Branching on symmetry in a 2-RDM bound: 7 electrons in 6 orbitals of the radical [C]1=CO1

The radical C₂HO (SMILES [C]1=CO1, with its heavy atoms numbered from the left). Bond lengths in Å: C1–C2 1.34; C2–O 1.35; C1–O 1.47. We keep 7 electrons in 6 localized ROHF/6-31G orbitals of the doublet, and freeze the other 14. Filled in the mean field: 1 = σ(C1–C2), 2 = π(C1–C2–O), 3 = sp(C1). Half filled: 4 = p(C1) + p(C2) − p(O). Empty: 5 = π*(C1–C2), 6 = σ*(C1–C2).

H = Σ h_pq E_pq + ½ Σ (pq|rs)(E_pq E_rs − δ_qr E_ps), where E_pq = a_p†a_q + b_p†b_q, and a and b annihilate up and down electrons. Our bounds are for this finite model, defined by these rounded integrals, with h_pq = h_qp, (pq|rs) = (qp|rs) = (rs|pq) and all others zero. Repulsion integrals under 8 were replaced by their mean field. All energies are in millihartree.
h11 = −3684, h22 = −2956, h33 = −2935, h44 = −2657, h55 = −2761, h66 = −2569, h13 = −116, h16 = −131, h24 = −50, h25 = −121, h36 = −116, h45 = −137
(11|11) = 737, (11|22) = 416, (11|33) = 422, (11|44) = 429, (11|55) = 504, (11|66) = 656, (22|22) = 500, (22|33) = 318, (22|44) = 482, (22|55) = 385, (22|66) = 403, (33|33) = 655, (33|44) = 317, (33|55) = 488, (33|66) = 471, (44|44) = 479, (44|55) = 388, (44|66) = 414, (55|55) = 517, (55|66) = 515, (66|66) = 640
(12|12) = 26, (13|13) = 16, (14|14) = 33, (15|15) = 23, (16|16) = 151, (23|23) = 12, (24|24) = 158, (25|25) = 62, (26|26) = 11, (34|34) = 14, (35|35) = 72, (36|36) = 46, (45|45) = 71, (46|46) = 15, (56|56) = 36
(11|16) = −14, (11|24) = 90, (11|36) = 64, (22|16) = −17, (22|24) = −92, (22|25) = −20, (22|36) = 20, (22|45) = −12, (33|16) = 109, (33|24) = 38, (33|25) = 93, (33|36) = −49, (33|45) = 96, (44|16) = −27, (44|24) = −73, (44|25) = −26, (44|36) = 24, (44|45) = −21, (55|16) = 41, (55|24) = 66, (55|25) = 37, (55|36) = 15, (55|45) = 33, (66|16) = 11, (66|24) = 80, (66|25) = 11, (66|36) = 40
(12|14) = 29, (12|35) = 19, (12|56) = 26, (13|16) = 27, (13|25) = 12, (13|36) = 15, (13|45) = 14, (14|35) = 21, (14|46) = −8, (14|56) = 29, (15|23) = 9, (15|26) = 15, (15|34) = 10, (15|35) = 17, (15|46) = 17, (15|56) = 10, (16|24) = −17, (16|25) = 72, (16|36) = −17, (16|45) = 79, (23|34) = 12, (23|35) = 28, (24|36) = 15, (24|45) = −21, (25|36) = −14, (25|45) = 65, (26|46) = 13, (34|35) = 30, (34|56) = 8, (35|56) = 22, (36|45) = −15

We want a narrow window on the energy E of the lowest doublet. Does symmetry help more than further positivity conditions? The variational 2-RDM (two-electron reduced density matrix) lower bound, or bootstrap, is a semidefinite program. Its unknowns are the one- and two-body moments (expectation values), and it minimizes ⟨H⟩ under conditions that the true state meets. The moments that it finds, the minimizer, need not be those of any state. They can be taken real, and averaged over spin rotations and the changes of orbitals' signs that leave H unchanged. For an open shell, averaging over rotations makes the program smaller but the bound weaker. We start with the sum rules ⟨N⟩ = 7, ⟨E_pq N⟩ = 7⟨E_pq⟩ and ⟨S²⟩ = ¾, and with ⟨O†O⟩ ≥ 0 for every O that removes two electrons (the P condition), adds two (Q) or moves one (G). Our plan from the start is to branch on a symmetry. In the first step we compare that with some cheap conditions, and then we set a target for the gap. At each later step we try further conditions, going on to larger ones, up to a limit, if none gains much. We shortlist them by their results, and from that list keep the cheapest that meets the target, or else the cheapest that gains at least nine tenths as much as the best.

For orbital 1, say, α1 = a1†a1, β1 = b1†b1, α1′ = 1 − α1, n1 = E11, m1 = 2 − n1, q1 = n1 − 1, S1 is its spin, and z1, s1 and d1 project on zero, single and double occupation. A configuration lists the number of electrons in each orbital. The upper bound comes from a trial state, here the lowest doublet eigenvector, at −13195.701. Its main configurations, with their weights rounded down, are 222100 95.9%, 220120 0.84%, 212020 0.63%, 112111 0.44%, 202120 0.37%, 122011 0.37%. Numbers are computed in floating point unless they are called proved. Proved bounds are rounded outwards. Unproved energies and gains can be off by 1 in their last digit, as we round them so that they add up. Working uses the printed numbers, an expectation value given without working uses the unrounded moments, and a 0 may be a small number rounded.

Step 1. P, Q and G give −13205.911, which leaves a gap of 10.210. We show a few of the moments, rounded, in units of 10⁻⁴. We mostly pick ones that differ a lot from the trial state's, or that a test below depends on.
moment | meaning | trial state | minimizer
m3 | holes in sp(C1) | 259 | 457
q4 | excess electrons in orbital 4 | −59 | 73
z1 | σ(C1–C2) empty | 41 | 70
S1·S5 | spin correlation of σ(C1–C2) and π*(C1–C2) | 19 | 51
S4·S5 | spin correlation of orbital 4 and π*(C1–C2) | −13 | 57
E61² | a pair from σ(C1–C2) to σ*(C1–C2) | −1238 | −1570
E52E54 | electrons from π(C1–C2–O) to π*(C1–C2) and from orbital 4 to π*(C1–C2) | −811 | −1022
Against the trial state, the minimizer changes the terms of H that move no electrons by +13.42. Among the others, it saves most on moving a pair from σ(C1–C2) to σ*(C1–C2) (−5.00), then two electrons from π(C1–C2–O) and orbital 4 to π*(C1–C2) (−2.75), then two electrons from σ(C1–C2) and sp(C1) to orbital 4 and π*(C1–C2) (−2.64).

To find the numbered tests, we scan thousands of simple inequalities at the minimizer, and pick a few that it breaks, favouring short ones with a large estimated gain. For contrast, we sometimes add one that it meets.

(1) The spin of π*(C1–C2) can couple to σ(C1–C2) only while that holds one electron, and S1·S5 is −¾ in a singlet and ¼ in a triplet. So S1·S5 ≤ ¼ s1.
⟨¼ s1 − S1·S5⟩ = ¼(101) − 51 = −25.75, which is impossible. The trial state gives 4.9. Mixing in 25.75/30.65 ≈ 84% of the trial state would repair it, so alone it can close at most that much of the gap.

Erdahl's T2 condition is ⟨O†O + OO†⟩ ≥ 0 for any sum O of products of a creator followed by two annihilators. The three-body terms cancel. T2′ extends T2 by letting each of its two squares add its own single annihilators, on any of the same orbitals, to O. Braces limit O to some orbitals. Three sets in braces give the orbitals for each of O's three factors. Doublet or quartet limits O to that spin.
A condition's cost is its number of Lagrange multipliers: one for an equation or inequality, and r(r + 1)/2 for each spin block with r rows, which makes 2034 for P, Q and G. Its least eigenvalue is that of its matrix at the current minimizer, in the moments' units, with a row for each distinct product of operators. Its gain is the rise in the bound when we add it and solve again.
To search for good orbitals for a type of condition, we estimate the gains of many choices, solve with up to three of the most promising, and list the best. Other candidates may just take the orbitals of a numbered test. In all we solve with 9 conditions, and list 5.
condition | cost | least eigenvalue | gain
(1) alone | 1 | – | 0.291
(1) for every choice of orbitals | 30 | – | 0.336
T2′ on {1,5}†{1,4,5}{1,4,5} | 321 | −100 | 0.704
T2 on {2,4,5} | 423 | −106 | 0.734
doublet T2 on {5,6}†{1,4}{2,4,5,6} | 465 | −113 | 1.006

Now consider symmetry. Every term of H changes the number of electrons in {1,3,6} by an even amount, so an eigenstate can be taken to have a definite parity there, which is that of the number of singly occupied orbitals.
{1,3,6} is even in the trial state, which requires four inequalities. The minimizer does worst on s1 − s3 + s6 ≥ 0, with ⟨s1 − s3 + s6⟩ = 101 − 159 + 73 = 15, which passes this test.

We can ask that a few orbitals have a positive reduced density matrix, with only the electron numbers and spins that the other orbitals can complete. Its higher moments are new unknowns, shared with any other condition on those orbitals.
We can add the density matrix of such a set with both parities, or branch: solve once with only its even states and once with only its odd ones, and take the lower of the two bounds.
orbitals | both parities | even | odd | gain
{1,3,6} | −13204.091 | −13203.804 | −13080.390 | 2.107
As planned, we branch on {1,3,6}, which gains more than the best of the conditions above, though we put a low cap on their cost. The density matrix with both parities already gives 1.820 of that gain. Adding all of T1 instead, as defined below, would gain 6.768 at a cost of 2695. The odd branch is already above the trial state, so only the even one needs more work, and its gap is 8.103. We set a target of 1. From now on, a density matrix keeps only the states that can occur in that branch.

Step 2.
moment | meaning | trial state | minimizer
z1 | σ(C1–C2) empty | 41 | 67
m1m3 | holes in σ(C1–C2) times holes in sp(C1) | 13 | 185
S4·S5 | spin correlation of orbital 4 and π*(C1–C2) | −13 | 61
E54² | a pair from orbital 4 to π*(C1–C2) | −58 | −151
E61² | a pair from σ(C1–C2) to σ*(C1–C2) | −1238 | −1454

T1 is like T2, but for products of three annihilators. The negative eigenvalues of the whole T1 matrix, over spin orbitals, add up to −1518 in those units, with most weight on products of the orbitals 356 (19%), 345 (9%), 156 (9%) and 245 (6%). Those of T2 add up to −6532, led by 5†45 (5%), 2†35 (4%), 4†35 (3%) and 5†56 (3%).

(2) X = n6 − q4 takes integer values, so X² ≥ X.
⟨X⟩ = ⟨n6 − q4⟩ = 240 − 7 = 233
⟨X²⟩ = ⟨1 + n6 − s4 + 2 d6 − 2 q4n6⟩ = 10000 + 240 − 9800 + 2(77) − 2(141) = 312
⟨½X(X − 1)⟩ = ½(312) − ½(233) = 39.5, so it holds. The trial state gives 140.

(3) An orbital that is empty or doubly occupied acts as a spin ½ (Anderson's pseudospin), which adding a pair flips. W = ¼[(n4 − 1)(n5 − 1) − (E45² + E54²)] is a product of the pseudospins of orbital 4 and π*(C1–C2). It is ¼ or −¾ if neither is singly occupied, and otherwise 0. So W ≤ ¼(1 − s4).
⟨¼(1 − s4) − W⟩ = ⟨¼ + ¼ q4 − ¼ s4 − ¼ q4n5 + ½ E54²⟩ = 2500 + ¼(7) − ¼(9800) − ¼(−15) + ½(−151) = −20, which is impossible. The trial state gives 31. So alone it can close at most 20/51 ≈ 39% of the gap.

(4) W = S1·S6 − S1·S5 vanishes unless σ(C1–C2) has an unpaired electron. If only orbital 6 has one too, W ≥ −¾, and if only 5 has, W ≥ −¼. If both have, W is 0 in the quartet and ±½√3 in the doublets. So, rounding down, W ≥ −⅞ s1.
⟨⅞ s1 + S1·S6 − S1·S5⟩ = ⅞(86) + (−56) − 45 = −25.75, which is impossible. The trial state gives 10. So alone it can close at most 25.75/35.75 ≈ 72% of the gap.

A density matrix has a row for each allowed state. Higher moments are chosen to make the least eigenvalue as large as possible, even where kept conditions share them.
We solve with 16 conditions, and list 9.
condition | cost | least eigenvalue | gain
(4) alone | 1 | – | 0.254
(3) alone | 1 | – | 0.068
density matrix of {4,5} | 15 | −34 | 0.563
T1 on {1,5,6} | 37 | −34 | 0.322
T2′ on {4,5} | 81 | −88 | 0.499
T2′ on {2,4,5}†{4}{4,5} | 126 | −91 | 0.713
density matrices of {2,4,5}, {3,4,5} and {4,5,6} | 251 | −46 | 1.970
quartet T2 on {1,3,5,6} | 300 | −31 | 0.584
doublet T2 on {5,6}†{1,4}{2,4,5,6} | 465 | −111 | 0.932
We keep the density matrices of {2,4,5}, {3,4,5} and {4,5,6}, and the gap falls to 6.133.

Step 3. The unit is now 10⁻⁵.
moment | meaning | trial state | minimizer
d5 | π*(C1–C2) doubly occupied | 1926 | 2292
q4 | excess electrons in orbital 4 | −590 | −11
m1m3 | holes in σ(C1–C2) times holes in sp(C1) | 127 | 1672
m1n6 | holes in σ(C1–C2) times electrons in σ*(C1–C2) | 2507 | 3405
E51E64 | electrons from σ(C1–C2) to π*(C1–C2) and from orbital 4 to σ*(C1–C2) | 1591 | −207

The negative eigenvalues of T1 add up to −9340, led by 356 (16%), 146 (9%), 136 (5%) and 156 (5%). Those of T2 add up to −49824, led by 1†35 (4%), 5†16 (3%), 3†36 (3%) and 5†36 (3%).

(5) The spin of σ(C1–C2) can couple to π*(C1–C2) only while that holds one electron. So S1·S5 ≤ ¼ s5.
⟨¼ s5 − S1·S5⟩ = ¼(906) − 353 = −126.5, which is impossible. The trial state gives 176.

(6) This tests the amplitude for moving two electrons from sp(C1) and π*(C1–C2) to orbital 4 and σ*(C1–C2) with the T1 operators u = a1b4a6, v = a1b2a6, w = a1a3b5 and x = a1b3a5, writing (u,v) for ⟨u†v + vu†⟩.
(u,u) = ⟨α1β4α6 + α1′β4′α6′⟩ = ⟨¼ m1 + ¼ n6 − ¼ m1q4 − ¼ m1n6 + ¼ q4n6 − ⅓ S1·S4 + ⅓ S1·S6 − ⅓ S4·S6⟩ = 95
(v,v) = ⟨α1β2α6 + α1′β2′α6′⟩ = ⟨½ n6 + ¼ m1m2 − ¼ m1n6 − ¼ m2n6 − ⅓ S1·S2 + ⅓ S1·S6 − ⅓ S2·S6⟩ = 122
(w,w) = ⟨α1α3β5 + α1′α3′β5′⟩ = ⟨½ n5 + ¼ m1m3 − ¼ m1n5 − ¼ m3n5 + ⅓ S1·S3 − ⅓ S1·S5 − ⅓ S3·S5⟩ = 1186
(x,x) = ⟨α1β3α5 + α1′β3′α5′⟩ = ⟨½ n5 + ¼ m1m3 − ¼ m1n5 − ¼ m3n5 − ⅓ S1·S3 + ⅓ S1·S5 − ⅓ S3·S5⟩ = 1448
(u,v) = ⟨−b4†b2α1′ + b4†b2α6⟩ = ⟨−⅓ E42m1 + ⅓ E42n6 + ⅙ E41E12 + ⅙ E62E46⟩ = −86
(u,w) = ⟨−a6†b4†b5a3⟩ = ⟨−⅙ E43E65 − ⅓ E63E45⟩ = 374
(u,x) = ⟨a6†b4†b3a5⟩ = ⟨⅓ E43E65 + ⅙ E63E45⟩ = −378
(v,w) = ⟨−a6†b2†b5a3⟩ = ⟨−⅙ E23E65 − ⅓ E63E25⟩ = 199
(v,x) = ⟨a6†b2†b3a5⟩ = ⟨⅓ E23E65 + ⅙ E63E25⟩ = −26
(w,x) = ⟨−a3†b5†b3a5⟩ = ⟨⅔ S3·S5⟩ = −25
For O = 6u + 3v − 2w + x, (O,O) = 36(95) + 9(122) + 4(1186) + 1448 + 36(−86) − 24(374) + 12(−378) − 12(199) + 6(−26) − 4(−25) = −8342, which is impossible. The trial state gives 8062.

(7) Let T = S1 + S3 + S6, the spin of σ(C1–C2), sp(C1) and σ*(C1–C2), and X = s6 − s1 − s3. If just 6 is singly occupied, X = 1 and a spin is left over, so T² ≥ ¾. Otherwise X ≤ 0. So T² ≥ ¾X.
⟨T² − ¾X⟩ = ⟨(3/2) s1 + (3/2) s3 + 2 S1·S3 + 2 S1·S6 + 2 S3·S6⟩ = (3/2)(877) + (3/2)(211) + 2(−39) + 2(−604) + 2(−113) = 120, so it holds. The trial state gives 376.

We solve with 33 conditions, and list 12. From a long list like this one we also drop some at random, but never the best of all.
condition | cost | least eigenvalue | gain
(6) with any coefficients | 10 | −173 | 0.110
density matrix of {1,5} | 15 | −67 | 0.057
(5) for every choice of orbitals | 30 | – | 0.064
(7) for every choice of orbitals | 60 | – | 0.000
T1 on {1}{5,6}{2,3,4} | 99 | −356 | 0.193
quartet T2 on {1,3,5,6} | 300 | −204 | 0.492
doublet T2 on {5,6}†{1,4}{2,4,5,6} | 465 | −242 | 0.198
T2′ on {1,3,5} | 606 | −306 | 0.187
T1 on {1,3,4,5,6} | 875 | −432 | 1.143
density matrices of {1,3,5,6} and {3,4,5,6} | 907 | −33 | 2.156
quartet T2 on {1,2,3,4,5,6}†{1,3,6}{2,3,4,5,6} | 2628 | −375 | 2.644
all of T1 | 2695 | −681 | 3.459
We keep all of T1, and the gap falls to 2.674.

Step 4. The unit is now 10⁻⁴.
moment | meaning | trial state | minimizer
m3 | holes in sp(C1) | 259 | 299
q4 | excess electrons in orbital 4 | −59 | −24
m3n6 | holes in sp(C1) times electrons in σ*(C1–C2) | 47 | 104
E61² | a pair from σ(C1–C2) to σ*(C1–C2) | −1238 | −1335
E61E54 | electrons from σ(C1–C2) to σ*(C1–C2) and from orbital 4 to π*(C1–C2) | −822 | −890
Against the trial state, the minimizer changes the terms of H that move no electrons by +3.93. Among the others, it saves most on moving a pair from σ(C1–C2) to σ*(C1–C2) (−1.47), then two electrons from σ(C1–C2) and orbital 4 to π*(C1–C2) and σ*(C1–C2) (−1.19), then two electrons from π(C1–C2–O) and sp(C1) to orbital 4 and σ*(C1–C2) (−0.61).

The negative eigenvalues of T2 add up to −740, led by 1†15 (4%), 1†16 (4%), 5†16 (3%) and 6†16 (3%).

We solve with 7 conditions, and list 4.
condition | cost | least eigenvalue | gain
T2′ on {1,2,3}†{1,3}{5,6} | 673 | −2.1 | 0.030
density matrices of {1,3,4,5} and {1,3,5,6} | 907 | −0.53 | 0.965
quartet T2 on {1,3,4,5,6} | 1275 | −4.6 | 0.145
quartet T2 on {1,2,3,4,5,6}†{1,3,6}{2,3,4,5,6} | 2628 | −7.4 | 0.414
We keep the density matrices of {1,3,4,5} and {1,3,5,6}, and the gap falls to 1.709.

Step 5.
moment | meaning | trial state | minimizer
m3 | holes in sp(C1) | 259 | 287
q4 | excess electrons in orbital 4 | −59 | −44
m3n6 | holes in sp(C1) times electrons in σ*(C1–C2) | 47 | 78
E61² | a pair from σ(C1–C2) to σ*(C1–C2) | −1238 | −1295
E61E54 | electrons from σ(C1–C2) to σ*(C1–C2) and from orbital 4 to π*(C1–C2) | −822 | −866

The negative eigenvalues of T2 add up to −285, led by 3†35 (5%), 1†15 (4%), 5†44 (3%) and 3†13 (3%).

We solve with 9 conditions, and list 8.
condition | cost | least eigenvalue | gain
density matrices of {1,2,3}, {1,2,4}, {1,2,5} and {1,2,6} | 400 | 0.11 | 0.001
density matrix of {1,2,4,6} | 677 | −0.12 | 0.053
quartet T2 on {1,2,3,4,5,6}†{1,3,6}{2,3,4,5,6} | 2628 | −3.8 | 0.121
T2′ on {1,2,3}†{1,2,3}{2,3,5,6} | 2863 | −1.0 | 0.001
T2′ on {1,2,3,5,6}†{1,3,4}{3,4,5,6} | 7363 | −4.1 | 0.068
T2′ on {1,2,4,5,6} | 10455 | −6.3 | 0.175
T2′ on {1,2,3,4,5,6}†{1,2,3,4}{3,4,5,6} | 19371 | −15 | 0.545
all of T2′ | 30201 | −26 | 1.421
We keep all of T2′, and the gap falls to 0.288.

That meets the target. Without branching, the same additions and the density matrix of {1,3,6} with both parities would leave 0.322. For comparison, the even branch would leave 2.965 with all of T1 at a cost of 2695, or 0.395 with all of T2′ at a cost of 30201.

For the member of the multiplet with Sz = S, which S₊ annihilates, instead of the average over rotations, P, Q and G alone would cost 5772 and leave an energy gap of 5.052.

For the conditions that we kept, the Lagrange multipliers write H as a constant plus terms with nonnegative expectation values (a sum-of-squares certificate, too long to print). Rounding them and the trial state, checking in exact arithmetic and rounding the result outwards proves that the odd branch is at least −13080.391, and that −13195.990 ≤ E ≤ −13195.701.
Evaluating the certificate in the trial state shows where the remaining gap is, rounded so as to add up: 0.006 in Q, 0.074 in G, 0.022 in the density matrices of {2,4,5}, {3,4,5} and {4,5,6}, 0.003 in all of T1, 0.020 in the density matrices of {1,3,4,5} and {1,3,5,6} and 0.163 in all of T2′. The other conditions have under 0.001 each.